Closed-walk bounds for the Kitaev model on a partly bond-decorated martini lattice, K = (1, 3, 3)

Spins 1/2, with their three Pauli matrices Γ, sit on the infinite martini lattice with an extra site on each bond of one kind. Its 2D cell has seven sites (A1 to A3, B, C1 to C3), and C1(0,1) is C1 shifted by (0,1) cells. Each cell's nine bonds form three symmetry classes:
class 1, K₁ = 1: A1–A2, A1–A3, A2–A3 (original bonds, making triangles)
class 2, K₂ = 3: A1–C1, A2–C2, A3–C3 (making dimers)
class 3, K₃ = 3: B–C1(0,1), B–C2(1,0), B–C3 (making three-arm stars)
A site uses a different Γ for each of its bonds in H = Σ K ΓᵢΓⱼ. Bound the ground-state energy per site, e, without assuming a flux sector.

Bounds are rounded outwards (lower ones down, upper ones up). Gaps come from the printed bounds.

Kitaev's mapping turns H into free Majorana fermions with conserved bond signs uᵢⱼ = −uⱼᵢ = ±1. For the best signs, e = −⟨|ε|⟩/2, averaged over the eigenvalues ε of Mᵢⱼ = iKuᵢⱼ. Row sums show |ε| ≤ 9. The moments μₙ = ⟨εⁿ⟩ count closed walks, and odd loops cancel against their reverses. Let w₁, w₂ be the mean product of iu around these loops, from −1 (π flux) to 1:
w₁: A1–A2–A3–C3–B–C2(1,0)–A2(1,0)–A1(1,0)–C1(1,0)–B(1,−1)–C3(1,−1)–A3(1,−1)–A2(1,−1)–C2(1,−1)–B(0,−1)–C1, three 16-site loops a cell
w₂: A1–A2–A3–C3–B–C2(1,0)–A2(1,0)–A3(1,0)–A1(1,0)–C1(1,0)–B(1,−1)–C3(1,−1)–A3(1,−1)–A1(1,−1)–A2(1,−1)–C2(1,−1)–B(0,−1)–C1, one 18-site loop a cell
With ΣK² = 11 at A1, 27 at B and 18 at C1,
  μ₂ = 114/7
  μ₄ = 450
  μ₆ = 104544/7
  μ₈ = 3710286/7
  μ₁₀ = 19270872
  μ₁₂ = 4950918936/7
  μ₁₄ = 182488445694/7
  μ₁₆ = 6742732023630/7 + (51018336/7)w₁
  μ₁₈ = 249562174609026/7 + (8781531084/7)w₁ + (19131876/7)w₂
  μ₂₀ = 9249979317026040/7 + (897093665640/7)w₁ + (3635056440/7)w₂

Cauchy–Schwarz gives e ≥ −√μ₂/2 ≥ −2.0178. An even polynomial that touches t = |ε| from above at 3 and 6 uses more:
  32076 + 6075t² − 108t⁴ + t⁶ − 26244t = (t − 3)²(t − 6)²(99 + 18t + t²) ≥ 0.
Averaging gives 26244⟨|ε|⟩ ≤ 681426/7 for any flux. So e ≥ −12619/6804 > −1.8547.

For a trial sector, take u = 1 along each bond as listed, but −1 on B–C3, repeated by (1,0) and (1,−2). Then w₁ = −1 and w₂ = 1, and this sector has μ₄ = 450 and μ₆ = 104544/7. Hölder's inequality gives e ≤ −√(μ₂³/μ₄)/2 ≤ −1.5490, and polynomials under |ε| of degree 8, 12, 16, 20 and 60 give −1.7486, −1.7671, −1.7740, −1.7795 and −1.7959. An uncertified band sum is −1.7961.

Any even polynomial above |ε| on [0, 9] bounds e from below once every loop is given its worst flux. A linear program picks one of each degree, and Sturm's theorem checks it. The last two columns describe the uncertified optimum.
degree | loop types | e ≥ | relative gap to −1.7959 | touches at t | w₁, w₂
2 | 0 | −2.0178 | 12% | 4.0 | –
4 | 0 | −1.9452 | 8.3% | 3.7, 9.0 | –
6 | 0 | −1.8492 | 3.0% | 2.5, 5.9 | –
8 | 0 | −1.8446 | 2.7% | 2.4, 5.8, 9.0 | –
10 | 0 | −1.8179 | 1.2% | 1.5, 3.5, 6.1 | –
12 | 0 | −1.8158 | 1.1% | 1.4, 3.5, 6.1, 9.0 | –
14 | 0 | −1.8086 | 0.71% | 1.1, 3.2, 5.0, 6.1 | –
16 | 1 | −1.8072 | 0.63% | 1.0, 3.2, 4.7, 6.1, 9.0 | −1
18 | 2 | −1.7994 | 0.19% | 0.7, 2.7, 3.8, 5.9, 6.2 | −1, 1
20 | 2 | −1.7991 | 0.18% | 0.7, 2.7, 3.8, 5.9, 6.1 | −1, 1

The best lower bound is the table's entry for degree 20, from a separate polynomial that isn't printed. So −1.7991 ≤ e ≤ −1.7959. The 0.0032 between the bounds is too wide for this energy argument to fix the sign of w₁ or w₂.